Spectral gap of a quantum graph with 14 vertices and 14 wires

The wires are BD, EF, GN of length 1; AB, BC, CD, CL, DE, FH, GJ, HI of length 2; EG, FM, HK of length 4. The Hamiltonian is −d²/dx², with ψ continuous and outgoing slopes that add up to zero at each vertex, so λ₁ = 0. Bound the gap λ₂. Does an extra wire raise it or lower it?

Bounds are rounded outwards (lower ones down, upper ones up). Percentages and ratios come from the printed bounds.

Cutting AB, CL, DE, EF, EG, FH, FM, GJ, GN, HI or HK disconnects the graph, so rearrangement compares it only with an interval of the same length 31 (Nicaise): λ₂ ≥ π²/961 ≥ 0.0102.

From above, take ψ linear on each wire, with A = −8, B = −7, C = −8, D = −6, E = 0, F = 3, G = −1, H = 8, I = 8, J = −1, K = 11, L = −9, M = 4, N = −1.

wire | ℓ | ∫ψ′² | ∫ψ | ∫ψ²
AB | 2 | 1/2 | −15 | 338/3
BC | 2 | 1/2 | −15 | 338/3
BD | 1 | 1 | −13/2 | 127/3
CD | 2 | 2 | −14 | 296/3
CL | 2 | 1/2 | −17 | 434/3
DE | 2 | 18 | −6 | 24
EF | 1 | 9 | 3/2 | 3
EG | 4 | 1/4 | −2 | 4/3
FH | 2 | 25/2 | 11 | 194/3
FM | 4 | 1/4 | 14 | 148/3
GJ | 2 | 0 | −2 | 2
GN | 1 | 0 | −1 | 1
HI | 2 | 0 | 16 | 128
HK | 4 | 9/4 | 38 | 364
all | 31 | 187/4 | 2 | 3445/3

With its mean removed, λ₂ ≤ (187/4)/(3445/3 − 2²/31) = 17391/427132 ≤ 0.04072.

On all such functions, ∫ψ′² − 0.039∫ψ² has the diagonal (0.474, 1.935, 1.422, 1.935, 1.659, 1.659, 1.659, 1.146, 0.474, 0.474, 0.198, 0.474, 0.198, 0.987) and the off-diagonals −1.0065 for ℓ = 1, −0.513 for ℓ = 2 and −0.276 for ℓ = 4. Of its pivots 0.474, 1.38, 1.23, 0.562, 1.19, 0.808, 1.53, 0.806, 0.147, 0.292, −0.116, 0.091, 0.062, 0.069, one is negative, so these functions' gap exceeds 0.039. The rest of a general ψ vanishes at the vertices, adds its energy without a cross term, and costs at least π²/16. By Cauchy–Schwarz, 1/λ₂ ≤ 1/0.039 + 16/π², so λ₂ ≥ 0.03668. Dividing the wires into equal elements, the same two arguments give:

length | nodes | lower | upper | width/upper | time
1 | 31 | 0.03905 | 0.03921 | 0.41% | 2 ms
1/2 | 62 | 0.039073 | 0.039113 | 0.10% | 5 ms
1/4 | 124 | 0.0390786 | 0.0390884 | 0.025% | 20 ms
1/8 | 248 | 0.0390799 | 0.0390824 | 0.0064% | 60 ms

On a wire of length ℓ, a solution of energy k² is fixed by its end values, which allows an exact count. The number of levels below k² is Σ⌊kℓ/π⌋ plus the number of negative Gaussian pivots of the vertex matrix with diagonal Σ cot kℓ and off-diagonals −1/sin kℓ.

Here every kℓ is below π, so only the pivots count.

k | pivots, A to N | count
0.19768 | 2.40, 6.97, 6.22, 2.82, 5.99, 4.05, 7.69, 4.04, 0.728, 1.47, −0.684, 0.301, 0.037, 0.011 | 1
0.19769 | 2.40, 6.97, 6.22, 2.82, 5.99, 4.05, 7.69, 4.04, 0.727, 1.47, −0.684, 0.301, 0.035, −0.0036 | 2

The count alone gives 0.0390773 ≤ λ₂ ≤ 0.0390814, and its lower bound is 3.8 times the first one. The elements' best lower bound is sharper, so in all 0.0390799 ≤ λ₂ ≤ 0.0390814.

An extra wire adds both a connection and some length. The same count is repeated for four of the 91 pairs of vertices, starting where the trial ψ differs most.

added | ℓ | trial ψ at its vertices | new λ₂ ≥ | new λ₂ ≤ | change of midpoint
KL | 1 | 11, −9 | 0.048864 | 0.048865 | +25%
KL | 3 | 11, −9 | 0.046358 | 0.046359 | +19%
KL | 8 | 11, −9 | 0.038361 | 0.038362 | −1.8%
BF | 1 | −7, 3 | 0.048077 | 0.048078 | +23%
BF | 3 | −7, 3 | 0.047553 | 0.047554 | +22%
BF | 8 | −7, 3 | 0.044177 | 0.044179 | +13%
BG | 1 | −7, −1 | 0.039200 | 0.039201 | +0.31%
BG | 3 | −7, −1 | 0.037441 | 0.037442 | −4.2%
BG | 8 | −7, −1 | 0.033470 | 0.033471 | −14%
AL | 1 | −8, −9 | 0.036894 | 0.036896 | −5.6%
AL | 3 | −8, −9 | 0.032706 | 0.032707 | −16%
AL | 8 | −8, −9 | 0.024867 | 0.024868 | −36%

Among these, the largest rise is 25%, for KL of length 1, and the largest fall is 36%, for AL of length 8.